Raising a lower bound with T1 and T2 operators, a few at a time: 6 electrons in 5 orbitals of nitrous acid with its N–O3 bond stretched to 2.35 Å

Nitrous acid (HNO₂, SMILES ON=O, with its heavy atoms numbered from the left), with its N–O3 bond stretched from 1.19 to 2.35 Å. It lies in the xy plane. Bond lengths in Å: O1–N 1.33. We keep 6 electrons in 5 localized RHF/cc-pVDZ orbitals, and freeze the other 18. Filled in the mean field: 1 = s(N), 2 = πz(O1–N), 3 = p(N). Empty: 4 = p(O3), 5 = πz*(O1–N).

Let a_p and b_p remove an up and a down electron from orbital p, and E_pq = a_p†a_q + b_p†b_q. Then H = Σ h_pq E_pq + ½ Σ (pq|rs) (E_pq E_rs − δ_qr E_ps) is defined by these rounded integrals, with h_pq = h_qp and (pq|rs) = (qp|rs) = (rs|pq). Any others are set to zero. That can drop small repulsion integrals, apart from their mean field, which we add to h. With that and the rounding, this H is only a model of the active space. Energies are in millihartree.
h11 = −3449, h22 = −2732, h33 = −3045, h44 = −1368, h55 = −3021, h13 = −21, h14 = 164, h25 = 252, h34 = −322
(11|11) = 736, (11|22) = 353, (11|33) = 640, (11|44) = 277, (11|55) = 635, (22|22) = 672, (22|33) = 377, (22|44) = 190, (22|55) = 457, (33|33) = 660, (33|44) = 284, (33|55) = 592, (44|44) = 765, (44|55) = 246, (55|55) = 665
(12|12) = 14, (13|13) = 120, (14|14) = 14, (15|15) = 113, (23|23) = 5, (25|25) = 103, (34|34) = 39, (35|35) = 30, (45|45) = 3
(11|13) = 5, (11|14) = −53, (11|25) = −115, (11|34) = 85, (22|13) = 3, (22|14) = −17, (22|25) = 117, (22|34) = 42, (33|13) = 10, (33|14) = −37, (33|25) = −94, (33|34) = 88, (44|13) = −46, (44|14) = 29, (44|25) = −25, (44|34) = −88, (55|13) = 8, (55|14) = −43, (55|25) = −83, (55|34) = 82
(12|15) = −38, (12|45) = 4, (13|14) = 21, (13|25) = −2, (13|34) = 4, (14|25) = 10, (14|34) = −17, (15|24) = 3, (15|35) = 4, (15|45) = −11, (23|35) = −12, (23|45) = −3, (24|35) = −2, (25|34) = −17, (35|45) = 7

E₀ is the lowest energy of this finite-basis H for N↑ = 3 up and N↓ = 3 down electrons. Write u_p = a_p†a_p and d_p = b_p†b_p for the occupations. ⟨H⟩ is linear in the moments, the expectation values of normal-ordered products, which make up the reduced density matrices (RDMs). As H is real, we can take the state to be real, so that a product and its adjoint have the same moment. We also average every state over exchanging up and down, so that ⟨d1⟩ = ⟨u1⟩ and so on. Minimizing ⟨H⟩ over all values of the moments that meet a chosen set of necessary conditions is a semidefinite program, and gives a lower bound (the variational 2-RDM method, or bootstrap).

The N-representability conditions that we impose are:
- Sum rules: ⟨(N↑ − 3)X⟩ = ⟨(N↓ − 3)X⟩ = 0, where X is 1, a_p†a_q or b_p†b_q.
- The square O†O has ⟨O†O⟩ ≥ 0 for every real combination O of the operators in a chosen basis, so that their moment matrix ⟨A†B⟩ is positive semidefinite. It has a block for each way of changing N↑ and N↓, up to exchanging them: a†a (with b†b and 1), a†b, aa, ba, a†a†, a†b†, a and a†. Complete blocks give the P (pair), Q (hole pair) and G (particle–hole) conditions.

For a cubic operator O, the three-body terms cancel in the anticommutator {O†, O} = O†O + OO†, which we take as its square. So ⟨{O†, O}⟩ ≥ 0 is one more condition on the same moments (Erdahl). Cubic operators in the basis get blocks of their own, with entries ⟨{A†, B}⟩. The blocks are a†aa (with b†ba) and b†aa, which if complete give the T2 condition, and aaa and baa, which give T1. As in the T2′ condition, block a†aa can also take linear operators L′ and L″, through ⟨(O + L′)†(O + L′) + (O + L″)(O + L″)†⟩ ≥ 0. We still write this as ⟨{O†, O}⟩, counting L′ and L″ among O's terms and marking them, as in a1′ and a1″.

This H is small enough to diagonalize, so we do that first. To make a trial state, we take the main kets of the exact lowest state, and optimize and round their amplitudes. This trial state, which we don't normalize, gives an upper bound. In its kets, pq creates the singlet pair a_p†b_q† + a_q†b_p†, and pp creates a_p†b_p†.
ψ = 1000|11 22 33⟩ − 100|11 33 55⟩ − 95|22 33 55⟩ − 86|11 22 55⟩ − 40|11 25 33⟩ − 35|11 22 44⟩ + 35|11 25 34⟩ − 33|11 22 34⟩ + 15|11 34 55⟩ − 14|14 25 33⟩ − 12|13 22 44⟩ + 10|11 24 35⟩ + 9|11 25 44⟩ + 8|14 22 33⟩ + 7|11 44 55⟩ + 7|13 22 55⟩ − 7|15 24 33⟩ − 6|22 33 44⟩ − 5|14 33 55⟩ + 4|22 44 55⟩ + 3|13 25 44⟩ + 3|22 34 55⟩ + 2|13 44 55⟩
Its energy is U ≈ −11209.990, and its correlation energy, counted from its first ket, is 28. The orbitals hold 1.98, 1.97, 1.98, 0.01 and 0.06 electrons. By the gap we mean U minus the lower bound, and by a gain or loss a rise or fall of the lower bound. We also use E₀ to judge our progress and decide when to stop.

We start with every linear and quadratic operator in the basis. The bound is then −11211.794.

At each step we look for single operators or small groups that would rule out the current minimizer, and shortlist them, mainly by cheap estimates that use ψ. We try each candidate by solving again, and keep the one that raises the bound most per operator. Those that we show or work through are picked afterwards: the winner, and a sample that favours large gains and violations. Choices are made before rounding, and ties or very near ties are broken arbitrarily. Gains, losses and computed bounds follow from the rounded gaps, so a very small gain or loss shows as zero. Moments, matrix entries, weights and other diagnostics are each rounded from unrounded values, so they can disagree in the last digits, or show as zero when small. Numbers are computed in floating point unless they are called proved. Proved bounds are rounded outwards, and the windows between them come from the printed numbers, as do percentages. By the minimizer we mean the optimal moments, taken near their analytic centre if they aren't unique.

The dual solution is a certificate: it writes ⟨H⟩ as the bound plus nonnegative terms, such as weighted squares. A term's slack is its value in ψ, so the slacks add up to the gap and show where the bound, or ψ, falls short. In a tight certificate, an operator's square can therefore have a large weight only if the operator nearly annihilates ψ. A certificate's split into squares isn't unique, so squares that we quote in different places can come from different splits.

Step 1. The gap is 1.804. We try 13 candidates, and show 6.
Terms with most slack, taking at most one from each block: the square of a2†a5 + b2†b5 − 0.53 a3†a4 + 1.29 + … with weight 117 has 0.42; the square of a5†b4 − 0.37 a2†b3 − 0.18 a2†b4 + 0.13 a2†b1 + … with weight 174 has 0.20.
Gains from some candidates: u4a2, b2†b5a5, b3†b4a2, d5a2 and a2″ → 0.093; b2†a5a4, b3†a5a2, b3†a4a3, b5†a4a2 and b5†a5a4 → 0.287; b3†a5a4, b5†a4a1 and b5†a4a3 → 0.165; b1a3a1, b2a3a2, b2a4a2, b4a4a3 and b5a5a3 → 0.264; b4a3a2, b3a4a2 and b4a4a2 → 0.088; b4a3a2 and b4a4a2 → 0.070.
A larger group can help where its members can't. So when progress is slow, we may also add many of a block's operators at once, and repeatedly drop those that the certificate needs least. Of the groups along the way that are small enough for one step (never over 14) and keep over 15% of the gain that the pruning starts with, we take the one that gains most per operator. Blocks that are hardly violated or lack fewer than four operators are left out. A dash means that the operators added gain too little to be worth pruning, or that pruning left no such group. In block a†aa the pruning starts from only 64 of the missing operators.
block | lowest eigenvalue if complete | missing operators | gain from all | group left by pruning | its gain | per operator
a†aa | −0.013 | 185 | 1.772 | u2a3, u2a4, a3†a5a2, a5†a4a2, d2a3, b2†b5a3, d2a4, b2†b3a5, b3†b5a2, b5†b2a4 | 0.203 | 0.020
b†aa | −0.0056 | 50 | 1.607 | b1†a5a2, b2†a3a2, b2†a5a3, b2†a5a4, b3†a4a3, b5†a2a1, b5†a4a2, b5†a5a3, b5†a5a4 | 0.892 | 0.099
baa | −0.0045 | 50 | 1.242 | b1a2a1, b1a3a1, b2a3a2, b3a3a2, b2a4a2, b5a4a2, b5a5a2, b5a5a3, b2a5a4 | 0.702 | 0.078
We keep b1†a5a2, b2†a3a2, b2†a5a3, b2†a5a4, b3†a4a3, b5†a2a1, b5†a4a2, b5†a5a3 and b5†a5a4.

If a square averages to −v at the minimizer, forcing it up to zero should raise the bound by about kv²/2, where k is its stiffness. A new operator often gains more than that, since it allows other squares too. One extra solve gives the stiffness of every square: 1/k = gᵀ(∇²Φ)⁻¹g, where g is the gradient of that average with respect to the independent moments, and Φ = −μ Σ log det is the interior-point solver's barrier, summed over the blocks and scalar inequalities, at the central path's point with μ = gap/200.

Step 2. The gap is 0.912. We try 22 candidates, and show 11.
Terms with most slack: the square of a2†a5 + b2†b5 − 0.57 a3†a4 − 0.57 b3†b4 + … with weight 137 has 0.22; the square of b5†a4a2 − 0.71 b2†a5a3 − 0.56 b5†a5a3 − 0.45 b2†a3a2 + … with weight 191 has 0.13; the square of b4a4 − 0.17 b4a3 − 0.17 b3a4 + 0.12 b5a5 + … with weight 596 has 0.06.
(a) The minimizer has ⟨u5⟩ = 0.040 (0.030 in ψ). For A = b5a5a2, B = b1a2a1 and C = b3a3a2,
⟨{A†, A}⟩ = 1 − ⟨u2⟩ − 2⟨u5⟩ + ⟨u2u5⟩ + ⟨u2d5⟩ + ⟨u5d5⟩ = 0.0136
⟨{A†, B}⟩ = −⟨a1†b1†b5a5⟩ = 0.0910, ⟨{B†, B}⟩ = 1 − 2⟨u1⟩ − ⟨u2⟩ + ⟨u1u2⟩ + ⟨u1d1⟩ + ⟨u1d2⟩ = 0.98
⟨{A†, C}⟩ = ⟨a3†b3†b5a5⟩ = −0.0782, ⟨{B†, C}⟩ = −⟨a1†b1†b3a3⟩ = −0.008, ⟨{C†, C}⟩ = 1 − ⟨u2⟩ − 2⟨u3⟩ + ⟨u2u3⟩ + ⟨u2d3⟩ + ⟨u3d3⟩ = 0.95
So O = A − 0.1B + 0.08C has ⟨{O†, O}⟩ = −0.0011, against 0.00045 in ψ.
Adding b1a2a1, b3a3a2 and b5a5a2 would give the enlarged matrix the lowest eigenvalue −0.0012, whose eigenvector's square has stiffness 130000, which suggests a gain of 0.094. They gain 0.086, though none of them helps alone.
(b) The minimizer has ⟨u2d5⟩ = 0.029 (0.020 in ψ). For A = b2†a5a2 and B = b3†a4a2,
⟨{A†, A}⟩ = ⟨u2⟩ + ⟨u2u5⟩ − ⟨u2d2⟩ − ⟨u2d5⟩ = 0.00040
⟨{A†, B}⟩ = −⟨a2†b4†b5a3⟩ = −0.00261, ⟨{B†, B}⟩ = ⟨u3⟩ + ⟨u2u4⟩ − ⟨u2d3⟩ − ⟨u3d4⟩ = 0.0128
So O = A + 0.2B has ⟨{O†, O}⟩ = −0.00013, against 0.00025 in ψ.
Adding b2†a5a2 and b3†a4a2 would give eigenvalue −0.00013 and stiffness 210000, so we expect 0.002. They gain 0.002, though neither helps alone.
(c) The minimizer has ⟨u2u3⟩ = 0.962 (0.975 in ψ) and ⟨u3⟩ = 0.975 (0.988 in ψ). For A = b2†a3a2, B = b3†a5a2 and C = b5†a4a2,
⟨{A†, A}⟩ = ⟨u2⟩ + ⟨u2u3⟩ − ⟨u2d2⟩ − ⟨u2d3⟩ = 0.0028
⟨{A†, B}⟩ = −⟨a2†b5†b3a3⟩ = 0.00412, ⟨{B†, B}⟩ = ⟨u3⟩ + ⟨u2u5⟩ − ⟨u2d3⟩ − ⟨u3d5⟩ = 0.0065
⟨{A†, C}⟩ = −⟨a2†b4†b3a5⟩ = 0.0014, ⟨{B†, C}⟩ = −⟨a3†b4†b5a5⟩ = −0.0035, ⟨{C†, C}⟩ = ⟨u5⟩ + ⟨u2u4⟩ − ⟨u2d5⟩ − ⟨u4d5⟩ = 0.013
So O = A − 0.7B − 0.3C has ⟨{O†, O}⟩ = −0.00092, against 0.00087 in ψ.
Adding b3†a5a2 would give eigenvalue −0.0014 and stiffness 44000, so we expect 0.043. It gains 0.094.
Gains from other candidates: b1†a3a1 → 0.037; b1†a4a3 → 0.007; b2†a5a1 → 0.010; b2†a4a2 → 0.012; b4†a5a2 → 0.037; b4†a4a3 → 0.012; b5†a5a1 → 0.011; b5†a3a2 → 0.080.
We keep b3†a5a2, which takes two electrons from πz(O1–N) and πz*(O1–N) and puts one into p(N). Since b3†a5a2 puts an electron into the nearly full p(N), and its adjoint puts an electron into the nearly full πz(O1–N), both nearly annihilate ψ, and its square averages to only 0.0072 there. The new certificate has b3†a5a2 in the square of b1†a5a2 − 0.65 b5†a4a2 + 0.38 b5†a5a3 − 0.27 b3†a5a2 + …, with weight 177.

Step 3. The gap is 0.818. We try 20 candidates, and show 8.
Slack in each block or other part of the certificate, leaving out any that rounds to zero: a†a 0.40, a†b 0.04, ba 0.11, a†a† 0.04, a†b† 0.08, b†aa 0.15.
(a) The minimizer has ⟨u3d5⟩ = 0.031 (0.021 in ψ) and ⟨u4d5⟩ = 0.0049 (0.0019 in ψ). For A = b5†a4a3 and B = b3†a5a4,
⟨{A†, A}⟩ = ⟨u5⟩ + ⟨u3u4⟩ − ⟨u3d5⟩ − ⟨u4d5⟩ = 0.00607
⟨{A†, B}⟩ = ⟨a3†b3†b5a5⟩ = −0.0764, ⟨{B†, B}⟩ = ⟨u3⟩ − ⟨u3d4⟩ − ⟨u3d5⟩ + ⟨u4u5⟩ = 0.942
So O = A + 0.08B has ⟨{O†, O}⟩ = −0.00013, against 0.00038 in ψ.
Adding b3†a5a4 and b5†a4a3 would give eigenvalue −0.00012 and stiffness 90000, so we expect 0.001. They gain 0.001.
(b) The minimizer has ⟨u1u3⟩ = 0.966 (0.979 in ψ). For A = b1†a3a1,
⟨{A†, A}⟩ = ⟨u1⟩ + ⟨u1u3⟩ − ⟨u1d1⟩ − ⟨u1d3⟩ = −0.00055
So O = A has ⟨{O†, O}⟩ = −0.00055, against 0.00037 in ψ.
Adding b1†a3a1 would give eigenvalue −0.00079 and stiffness 110000, so we expect 0.034. It gains 0.053.
(c) The minimizer has ⟨u2d5⟩ = 0.029 (0.020 in ψ) and ⟨d2a2†a5⟩ = −0.045 (−0.041 in ψ; coefficient 468 in ⟨H⟩, counting every term with this moment). For A = b2†a4a2, B = b2†a5a3, C = b5†a4a2 and D = b3†a5a2,
⟨{A†, A}⟩ = ⟨u2⟩ + ⟨u2u4⟩ − ⟨u2d2⟩ − ⟨u2d4⟩ = 0.00473
⟨{A†, B}⟩ = ⟨a2†a4†a5a3⟩ = 0.00363, ⟨{B†, B}⟩ = ⟨u2⟩ − ⟨u2d3⟩ − ⟨u2d5⟩ + ⟨u3u5⟩ = 0.0136
⟨{A†, C}⟩ = ⟨a2†a5⟩ − ⟨d2a2†a5⟩ − ⟨d4a2†a5⟩ = 0.00677, ⟨{B†, C}⟩ = 0, ⟨{C†, C}⟩ = ⟨u5⟩ + ⟨u2u4⟩ − ⟨u2d5⟩ − ⟨u4d5⟩ = 0.0126
⟨{A†, D}⟩ = −⟨a2†b5†b4a3⟩ = −0.00229, ⟨{B†, D}⟩ = −⟨a2†b2†b3a3⟩ = −0.00808, ⟨{C†, D}⟩ = −⟨a3†b4†b5a5⟩ = −0.00216, ⟨{D†, D}⟩ = ⟨u3⟩ + ⟨u2u5⟩ − ⟨u2d3⟩ − ⟨u3d5⟩ = 0.0067
So O = A − 0.6B − 0.6C − 0.5D has ⟨{O†, O}⟩ = −0.00050, against 0.00015 in ψ.
Adding b2†a4a2 would give eigenvalue −0.00053 and stiffness 95000, so we expect 0.013. It gains 0.018.
Gains from other candidates: b1†a3a1, b1†a4a1 and b1†a4a3 → 0.138; b2†a2a1 → 0.013; b3†a4a1 → 0.049; b4†a5a2 → 0.033; b5†a3a2 → 0.047.
We keep b1†a3a1, which takes two electrons from s(N) and p(N) and puts one into s(N). The new certificate has b1†a3a1 in the square of b1†a3a1 + 0.9 b1†a5a2 + 0.51 b5†a4a2 + 0.49 b3†a4a3 + …, with weight 65, and its cross terms with b1†a3a1 supply 63 of the coefficient 84 of ⟨a1†b3†b1a4⟩ in ⟨H⟩.

Step 4. The gap is 0.765. We try 19 candidates, and show 8.
The minimizer has ⟨d1a3†a4⟩ = −0.040 (−0.034 in ψ; coefficient 340 in ⟨H⟩) and ⟨u1u3⟩ = 0.969 (0.979 in ψ). For A = b1†a4a1 and B = b1†a3a1,
⟨{A†, A}⟩ = ⟨u1⟩ + ⟨u1u4⟩ − ⟨u1d1⟩ − ⟨u1d4⟩ = 0.0000
⟨{A†, B}⟩ = ⟨u1a3†a4⟩ − ⟨d1a3†a4⟩ = 0.00062, ⟨{B†, B}⟩ = ⟨u1⟩ + ⟨u1u3⟩ − ⟨u1d1⟩ − ⟨u1d3⟩ = 0.0002
So O = A − 0.9B has ⟨{O†, O}⟩ = −0.0010, against 0.00031 in ψ.
Adding b1†a4a1 would give eigenvalue −0.00068 and stiffness 190000, so we expect 0.044. It gains 0.055.
Other candidates:
add | lowest eigenvector of the enlarged matrix | eigenvalue −v | eigenvector's square in ψ | k | kv²/2 | gain
b3†a3a1 | 0.7 b1†a3a1 + 0.4 b3†a4a3 + 0.3 b5†a5a3 + 0.07 b3†a3a1 + … | −0.000067 | 0.00021 | 620000 | 0.001 | 0.004
b3†a4a1 | 0.9 b1†a5a2 − 0.2 b3†a4a3 + 0.2 b3†a4a1 − 0.2 b5†a5a4 + … | −0.00032 | 0.00016 | 630000 | 0.032 | 0.056
b4†a4a1 | 0.9 b1†a3a1 − 0.3 b4†a4a1 + 0.3 b5†a5a4 + 0.2 b3†a4a3 + … | −0.00044 | 0.00015 | 140000 | 0.014 | 0.027
b4†a5a2 | 0.7 b5†a4a2 − 0.4 b2†a5a3 − 0.4 b5†a5a3 + 0.1 b4†a5a2 + … | −0.00017 | 0.00028 | 850000 | 0.012 | 0.034
b4†a4a3 | 0.7 b4†a4a3 − 0.5 b1†a3a1 − 0.3 b3†a5a2 + 0.2 b2†a3a2 + … | −0.00071 | 0.00039 | 31000 | 0.008 | 0.010
b5†a5a1 | 0.6 b2†a3a2 − 0.4 b3†a4a3 − 0.4 b5†a5a4 − 0.06 b5†a5a1 + … | −0.000042 | 0.00026 | 930000 | 0.001 | 0.004
b1a2a1, b3a3a2, b5a5a2 | b5a5a2 − 0.09 b1a2a1 + 0.08 b3a3a2 | −0.00068 | 0.00040 | 140000 | 0.032 | 0.035
We keep b3†a4a1, which takes two electrons from s(N) and p(O3) and puts one into p(N). Since b3†a4a1 takes an electron from the nearly empty p(O3), and its adjoint puts an electron into the nearly full s(N), both nearly annihilate ψ, and its square averages to only 0.010 there. The new certificate has b3†a4a1 in the square of b1†a5a2 − 0.51 b5†a4a2 + 0.35 b5†a5a3 + 0.13 b3†a4a1 + …, with weight 264.

Step 5. The gap is 0.709. We try 18 candidates, and show 7.
(a) The minimizer has ⟨u1u3⟩ = 0.969 (0.979 in ψ) and ⟨u2u3⟩ = 0.965 (0.975 in ψ). For A = b1†a3a1, B = b2†a3a2, C = b5†a5a3 and D = b4†a4a3,
⟨{A†, A}⟩ = ⟨u1⟩ + ⟨u1u3⟩ − ⟨u1d1⟩ − ⟨u1d3⟩ = 0.00022
⟨{A†, B}⟩ = −⟨a1†b2†b1a2⟩ = −0.00017, ⟨{B†, B}⟩ = ⟨u2⟩ + ⟨u2u3⟩ − ⟨u2d2⟩ − ⟨u2d3⟩ = 0.00302
⟨{A†, C}⟩ = ⟨a1†b5†b1a5⟩ = −0.00016, ⟨{B†, C}⟩ = ⟨a2†b5†b2a5⟩ = 0.00368, ⟨{C†, C}⟩ = ⟨u5⟩ + ⟨u3u5⟩ − ⟨u3d5⟩ − ⟨u5d5⟩ = 0.00482
⟨{A†, D}⟩ = ⟨a1†b4†b1a4⟩ = 0.00042, ⟨{B†, D}⟩ = ⟨a2†b4†b2a4⟩ = −0.00080, ⟨{C†, D}⟩ = −⟨a4†b5†b4a5⟩ = −0.00161, ⟨{D†, D}⟩ = ⟨u4⟩ + ⟨u3u4⟩ − ⟨u3d4⟩ − ⟨u4d4⟩ = 0.00120
So O = A + 0.9B − 0.9C − 0.8D has ⟨{O†, O}⟩ = −0.00048, against 0.000015 in ψ.
Adding b4†a4a3 would give eigenvalue −0.00017 and stiffness 50000, so we expect 0.001. It gains 0.003.
(b) The minimizer has ⟨d1a3†a4⟩ = −0.040 (−0.034 in ψ; coefficient 340 in ⟨H⟩) and ⟨u1u3⟩ = 0.969 (0.979 in ψ). For A = b1†a4a1 and B = b1†a3a1,
⟨{A†, A}⟩ = ⟨u1⟩ + ⟨u1u4⟩ − ⟨u1d1⟩ − ⟨u1d4⟩ = 0.0001
⟨{A†, B}⟩ = ⟨u1a3†a4⟩ − ⟨d1a3†a4⟩ = 0.00060, ⟨{B†, B}⟩ = ⟨u1⟩ + ⟨u1u3⟩ − ⟨u1d1⟩ − ⟨u1d3⟩ = 0.0002
So O = A − 0.9B has ⟨{O†, O}⟩ = −0.00082, against 0.00031 in ψ.
Adding b1†a4a1 would give eigenvalue −0.00071 and stiffness 170000, so we expect 0.043. It gains 0.057.
Gains from other candidates: b3†a5a4 and b5†a4a3 → 0.005; b4†a4a1 → 0.037; b4†a5a2 → 0.029; b5†a5a1 → 0.007; b5†a3a2 → 0.038.
We keep b1†a4a1, which takes two electrons from s(N) and p(O3) and puts one into s(N).

Step 6. The gap is 0.652. We try 17 candidates, and show 8.
(a) The minimizer has ⟨u1u3⟩ = 0.968 (0.979 in ψ). For A = b1†a3a1 and B = b4†a4a1,
⟨{A†, A}⟩ = ⟨u1⟩ + ⟨u1u3⟩ − ⟨u1d1⟩ − ⟨u1d3⟩ = 0.00012
⟨{A†, B}⟩ = −⟨a1†b4†b3a4⟩ = 0.00152, ⟨{B†, B}⟩ = ⟨u4⟩ + ⟨u1u4⟩ − ⟨u1d4⟩ − ⟨u4d4⟩ = 0.0048
So O = A − 0.3B has ⟨{O†, O}⟩ = −0.00036, against 0.00012 in ψ.
Adding b4†a4a1 would give eigenvalue −0.00048 and stiffness 290000, so we expect 0.033. It gains 0.040.
(b) The minimizer has ⟨u3⟩ = 0.978 (0.988 in ψ) and ⟨u3d5⟩ = 0.030 (0.021 in ψ). For A = b3†a5a2, B = b5†a4a2, C = b5†a3a2 and D = b2†a5a4,
⟨{A†, A}⟩ = ⟨u3⟩ + ⟨u2u5⟩ − ⟨u2d3⟩ − ⟨u3d5⟩ = 0.00645
⟨{A†, B}⟩ = −⟨a3†b4†b5a5⟩ = −0.00222, ⟨{B†, B}⟩ = ⟨u5⟩ + ⟨u2u4⟩ − ⟨u2d5⟩ − ⟨u4d5⟩ = 0.0127
⟨{A†, C}⟩ = −⟨a3†b3†b5a5⟩ = 0.07823, ⟨{B†, C}⟩ = ⟨u2a3†a4⟩ − ⟨d5a3†a4⟩ = −0.0315, ⟨{C†, C}⟩ = ⟨u5⟩ + ⟨u2u3⟩ − ⟨u2d5⟩ − ⟨u3d5⟩ = 0.945
⟨{A†, D}⟩ = −⟨a2†b2†b4a3⟩ = 0.0012, ⟨{B†, D}⟩ = ⟨a2†b2†b5a5⟩ = −0.1002, ⟨{C†, D}⟩ = 0, ⟨{D†, D}⟩ = ⟨u2⟩ − ⟨u2d4⟩ − ⟨u2d5⟩ + ⟨u4u5⟩ = 0.95
So O = A − 0.4B − 0.1C − 0.04D has ⟨{O†, O}⟩ = −0.00024, against 0.00046 in ψ.
Adding b5†a3a2 would give eigenvalue −0.00055 and stiffness 270000, so we expect 0.041. It gains 0.062.
(c) The minimizer has ⟨u3d5⟩ = 0.030 (0.021 in ψ). For A = b5†a4a3 and B = b3†a5a4,
⟨{A†, A}⟩ = ⟨u5⟩ + ⟨u3u4⟩ − ⟨u3d5⟩ − ⟨u4d5⟩ = 0.00620
⟨{A†, B}⟩ = ⟨a3†b3†b5a5⟩ = −0.0782, ⟨{B†, B}⟩ = ⟨u3⟩ − ⟨u3d4⟩ − ⟨u3d5⟩ + ⟨u4u5⟩ = 0.945
So O = A + 0.08B has ⟨{O†, O}⟩ = −0.00026, against 0.00038 in ψ.
Adding b3†a5a4 and b5†a4a3 would give eigenvalue −0.00027 and stiffness 120000, so we expect 0.004. They gain 0.006, though neither helps alone.
Gains from other candidates: b2†a2a1 → 0.033; b2†a4a2 → 0.017; b3†a3a1 → 0.005; b4†a5a2 → 0.028; b4†a4a3 → 0.009.
We keep b5†a3a2, which takes two electrons from πz(O1–N) and p(N) and puts one into πz*(O1–N). To see why b3†a5a2 and b5†a3a2 go together, note that b3†a5a2|11 22 55⟩ = −b5†a3a2|11 22 33⟩. These kets have amplitudes −86 and 1000 in ψ, so they cancel in b3†a5a2 − 0.086 b5†a3a2. Its square averages to 0.00013 in ψ, against 0.0072 for b3†a5a2 alone. The new certificate has b5†a3a2 in the square of b5†a4a2 − 0.81 b5†a5a3 − 0.81 b3†a5a2 + 0.1 b5†a3a2 + …, with weight 87, and its cross terms with b5†a3a2 supply 14 of the coefficient 60 of ⟨a3†b3†b5a5⟩ in ⟨H⟩.

Step 7. The gap is 0.590. We try 16 candidates, and show 9.
Terms with most slack: the square of a2†a5 + b2†b5 − 0.69 a3†a4 + 0.71 + … with weight 123 has 0.18; the square of b5†a4a2 − 0.63 b5†a5a3 − 0.45 b2†a5a3 − 0.43 b2†a3a2 + … with weight 204 has 0.11.
add | eigenvector | −v | in ψ | k | kv²/2 | gain
b1†a4a3 | 0.6 b5†a5a3 − 0.5 b5†a4a2 + 0.5 b1†a3a1 + 0.2 b1†a4a3 + … | −0.00026 | 0.00015 | 170000 | 0.006 | 0.033
b2†a2a1 | 0.5 b1†a3a1 + 0.4 b5†a4a2 − 0.3 b1†a4a1 − 0.3 b2†a2a1 + … | −0.00024 | 0.00019 | 800000 | 0.023 | 0.042
b2†a5a1 | 0.6 b2†a5a1 − 0.5 b1†a3a1 + 0.3 b2†a5a3 + 0.3 b2†a3a2 + … | −0.00021 | 0.00017 | 340000 | 0.007 | 0.014
b3†a5a4, b5†a4a3 | b5†a4a3 + 0.08 b3†a5a4 | −0.00035 | 0.00035 | 130000 | 0.008 | 0.012
b4†a3a1 | 0.7 b1†a4a1 + 0.5 b1†a3a1 − 0.2 b1†a5a2 + 0.02 b4†a3a1 + … | −0.00030 | 0.00017 | 620000 | 0.028 | 0.030
b4†a4a1 | 0.8 b1†a3a1 − 0.3 b4†a4a1 + 0.3 b1†a4a1 + 0.2 b5†a5a4 + … | −0.00043 | 0.00013 | 270000 | 0.025 | 0.038
b4†a5a2 | 0.7 b5†a4a2 − 0.4 b3†a5a2 − 0.4 b5†a5a3 + 0.1 b4†a5a2 + … | −0.00020 | 0.00031 | 590000 | 0.012 | 0.033
b4†a4a3 | 0.6 b1†a3a1 − 0.6 b4†a4a3 + 0.4 b1†a4a1 − 0.2 b2†a3a2 + … | −0.00047 | 0.00014 | 65000 | 0.007 | 0.009
b3a4a1, b3a4a3, b5a5a4 | b3a4a3 − 0.3 b3a4a1 − 0.08 b5a5a4 | −0.00035 | 0.000078 | 400000 | 0.025 | 0.028
We keep b2†a2a1, which takes two electrons from s(N) and πz(O1–N) and puts one into πz(O1–N). The new certificate has b2†a2a1 in the square of b5†a4a2 − 0.61 b5†a5a3 − 0.44 b2†a5a3 − 0.34 b2†a2a1 + 0.3 b1†a5a2 + …, with weight 157, and its cross terms with b2†a2a1 supply −32 of the coefficient −152 of ⟨a1†b1†b5a2⟩ in ⟨H⟩.

Step 8. The gap is 0.548. We try 14 candidates.
As a check, we then solve for each operator not yet in block b†aa, with these gains: b1†a2a1 → 0.000; b1†a5a1 → 0.000; b1†a3a2 → 0.000; b1†a4a2 → 0.000; b1†a4a3 → 0.036; b1†a5a3 → 0.000; b1†a5a4 → 0.000; b2†a3a1 → 0.000; b2†a4a1 → 0.000; b2†a5a1 → 0.022; b2†a4a2 → 0.027; b2†a5a2 → 0.000; b2†a4a3 → 0.000; b3†a2a1 → 0.000; b3†a3a1 → 0.005; b3†a5a1 → 0.000; b3†a3a2 → 0.000; b3†a4a2 → 0.000; b3†a5a3 → 0.000; b3†a5a4 → 0.000; b4†a2a1 → 0.000; b4†a3a1 → 0.031; b4†a4a1 → 0.049; b4†a5a1 → 0.000; b4†a3a2 → 0.000; b4†a4a2 → 0.000; b4†a5a2 → 0.032; b4†a4a3 → 0.008; b4†a5a3 → 0.000; b4†a5a4 → 0.000; b5†a3a1 → 0.000; b5†a4a1 → 0.000; b5†a5a1 → 0.014; b5†a5a2 → 0.000; b5†a4a3 → 0.000.
The best of these is also the best of our candidates. We keep b4†a4a1, which takes two electrons from s(N) and p(O3) and puts one into p(O3). The new certificate has b4†a4a1 in the square of b1†a3a1 − 0.39 b1†a5a2 − 0.33 b4†a4a1 + 0.26 b5†a5a4 + …, with weight 132, and its cross terms with b4†a4a1 supply −22 of the coefficient −44 of ⟨a1†b5†b4a5⟩ in ⟨H⟩.

Step 9. The gap is 0.499. We try 14 candidates, and show 9.
Slack by part: a†a 0.24, a†b 0.01, ba 0.04, a†a† 0.02, a†b† 0.07, b†aa 0.12.
add | eigenvector | −v | in ψ | k | kv²/2 | gain
b1†a4a3 | 0.6 b5†a5a3 − 0.5 b5†a4a2 − 0.5 b1†a4a1 + 0.3 b1†a4a3 + … | −0.00035 | 0.00010 | 110000 | 0.007 | 0.030
b2†a5a1 | 0.7 b2†a5a1 + 0.3 b2†a3a2 + 0.2 b1†a5a2 + 0.2 b2†a5a3 + … | −0.00023 | 0.00012 | 450000 | 0.012 | 0.033
b2†a4a2 | 0.5 b2†a4a2 − 0.5 b5†a4a2 − 0.3 b3†a5a2 − 0.3 b5†a5a4 + … | −0.00030 | 0.000050 | 170000 | 0.008 | 0.021
b3†a3a1 | 0.6 b1†a3a1 − 0.5 b1†a4a1 − 0.3 b5†a5a3 − 0.2 b3†a3a1 + … | −0.00014 | 0.000091 | 270000 | 0.003 | 0.009
b3†a5a4, b4†a5a4, b5†a4a3 | b5†a4a3 + 0.2 b4†a5a4 + 0.09 b3†a5a4 | −0.00041 | 0.00033 | 120000 | 0.010 | 0.014
b3†a5a4, b5†a4a1, b5†a4a3 | b5†a4a3 − 0.2 b5†a4a1 + 0.08 b3†a5a4 | −0.00062 | 0.00014 | 120000 | 0.023 | 0.041
b4†a3a1 | 0.8 b1†a4a1 − 0.3 b3†a4a3 − 0.3 b5†a5a4 + 0.018 b4†a3a1 + … | −0.00018 | 0.00011 | 1300000 | 0.021 | 0.034
b4†a5a2 | 0.6 b5†a4a2 + 0.5 b1†a5a2 − 0.3 b5†a5a3 + 0.1 b4†a5a2 + … | −0.00019 | 0.00024 | 640000 | 0.012 | 0.033
b4†a4a3 | 0.8 b4†a4a3 + 0.4 b2†a3a2 − 0.2 b1†a3a1 − 0.2 b2†a5a3 + … | −0.00035 | 0.00021 | 40000 | 0.002 | 0.010
We keep b4†a3a1, which takes two electrons from s(N) and p(N) and puts one into p(O3).

In tables, O combines the new operators, and perhaps some already in the basis, so that its square has a negative average at the minimizer.

Steps 10 to 14, showing only what we keep:
step | gap | add | O | ⟨{O†, O}⟩ | in ψ | gain
10 | 0.465 | b2†a5a1 | b2†a5a1 + 0.5 b2†a3a2 + 0.5 b2†a5a3 − 0.2 b4†a4a1 − 0.1 b5†a2a1 + 0.03 b5†a3a2 | −0.00014 | 0.00038 | 0.034
11 | 0.431 | b4†a5a2 | (no short one found with round coefficients and a sizeable violation) | – | – | 0.028
12 | 0.403 | b2†a4a2 | b2†a5a1 + 0.9 b2†a3a2 + 0.7 b2†a4a2 − 0.6 b5†a4a2 − 0.1 b5†a2a1 − 0.03 b5†a3a2 | −0.00024 | 0.00028 | 0.021
13 | 0.382 | b1†a4a3 | b1†a4a1 − 0.3 b1†a3a1 − 0.27 b1†a4a3 − 0.16 b3†a4a1 − 0.1 b2†a5a1 + 0.01 b4†a3a1 | −0.000055 | 0.00011 | 0.018
14 | 0.364 | b4†a4a3 | b4†a4a3 + 0.6 b2†a3a2 − 0.3 b4†a4a1 + 0.1 b2†a2a1 − 0.03 b5†a3a2 | −0.00022 | 0.00017 | 0.008

Step 15. The gap is 0.356. We try 15 candidates, and show 5.
Slack by part: a†a 0.218, ba 0.018, a†a† 0.010, a†b† 0.027, b†aa 0.083.
Gains from some candidates: b1†a4a2, b2†a4a1, b2†a4a3, b3†a4a2 and b4†a4a2 → 0.017; b2†a4a3, b3†a3a2, b3†a4a2 and b4†a4a2 → 0.002; b5†a5a1 → 0.002; b4a2a1, b3a3a2, b4a3a2, b4a4a2 and b4a5a3 → 0.021; b3a4a1, b1a4a3, b3a4a3 and b5a5a4 → 0.005.
We again add many operators at once and prune them. In block a†aa the pruning starts from only 64 of the missing operators.
block | lowest eigenvalue if complete | missing operators | gain from all | group left by pruning | its gain | per operator
a†aa | −0.0029 | 185 | 0.328 | – | – | –
b†aa | −0.0013 | 28 | 0.159 | b1†a3a2, b1†a4a2, b1†a5a3, b1†a5a4, b2†a3a1, b2†a4a3, b3†a4a2, b3†a5a3, b3†a5a4, b4†a3a2, b4†a4a2, b5†a4a1, b5†a4a3 | 0.098 | 0.0075
baa | −0.00078 | 50 | 0.108 | b3a2a1, b4a2a1, b1a4a1, b3a4a1, b4a5a1, b1a3a2, b3a3a2, b4a3a2, b4a4a2, b1a4a3, b3a4a3, b4a5a3, b4a5a4, b5a5a4 | 0.064 | 0.0046
We keep b1†a3a2, b1†a4a2, b1†a5a3, b1†a5a4, b2†a3a1, b2†a4a3, b3†a4a2, b3†a5a3, b3†a5a4, b4†a3a2, b4†a4a2, b5†a4a1 and b5†a4a3.

At step 14 we also tried adding many operators at once and pruning them, but got no better small group. With 35 operators added, the bound is −11210.248 and the gap is 0.258. We stop here to keep the program small.

To judge what completing one block would gain, we can add up kv²/2 over the negative eigenvectors that it would have at the last minimizer:
block | lowest eigenvalue | Σ kv²/2 | gain
a†aa | −0.0018 | 0.43 | 0.231
b†aa | −0.00045 | 0.034 | 0.061
aaa | 0 | 0 | 0.000
baa | −0.00025 | 0.019 | 0.033
Completing every cubic block would leave a gap of 0.026.

To see which of the first 14 choices still matter, we take each out of the final basis in turn:
operators | gain when added | loss if removed now
b1†a5a2, b2†a3a2, b2†a5a3, b2†a5a4, b3†a4a3, b5†a2a1, b5†a4a2, b5†a5a3, b5†a5a4 | 0.892 | 0.625
b3†a5a2 | 0.094 | 0.007
b1†a3a1 | 0.053 | 0.057
b3†a4a1 | 0.056 | 0.041
b1†a4a1 | 0.057 | 0.056
b5†a3a2 | 0.062 | 0.013
b2†a2a1 | 0.042 | 0.030
b4†a4a1 | 0.049 | 0.033
b4†a3a1 | 0.034 | 0.021
b2†a5a1 | 0.034 | 0.014
b4†a5a2 | 0.028 | 0.003
b2†a4a2 | 0.021 | 0.027
b1†a4a3 | 0.018 | 0.020
b4†a4a3 | 0.008 | 0.014

Call an orbital full if it holds over 1.5 electrons in ψ, empty if under 0.5, and otherwise half-full. This is what the bound loses when a whole class of operators is taken out of the basis, leaving aside the constant and any linear operators:
takes electrons from | puts them into | operators | loss
full, full | full | 5 | 0.349
empty, full | full | 14 | 0.554
empty, empty | full | 3 | 0.178
full, full | empty | 4 | 0.113
empty, full | empty | 8 | 0.425
empty, empty | empty | 1 | 0.073

The sum-of-squares certificate for the conditions that we chose, rounded to rational numbers and verified in exact arithmetic, proves E₀ ≥ −11210.249. These are some of its main squares:
weight | operator | slack
321 | b1†a5a2 − 0.38 b4†a4a3 + 0.21 b2†a5a1 − 0.15 b3†a5a2 + … | 0.003
154 | b5†a4a2 − 0.54 b2†a3a2 − 0.51 b2†a4a2 − 0.43 b5†a5a3 + … | 0.006
124 | b5†a4a3 − 0.34 b5†a4a1 − 0.25 b1†a3a2 − 0.22 b2†a3a1 + … | 0.009
62 | b2†a3a2 − 0.44 b2†a4a2 + 0.43 b2†a2a1 + 0.41 b2†a5a3 + … | 0.006
36 | b4†a4a2 + 0.99 b3†a4a2 − 0.95 b3†a5a3 + 0.86 b2†a3a1 + … | 0.035
29 | b2†a5a1 + 0.85 b2†a4a2 − 0.69 b2†a5a3 + 0.39 b4†a4a3 + … | 0.003

With the trial state, we have proved −11210.249 ≤ E₀ ≤ −11209.989, a window of 0.260, or 0.93% of ψ's correlation energy. Our earlier diagonalization gave E₀ ≈ −11210.008, so the lower bound is off by 0.241 and the upper by 0.019.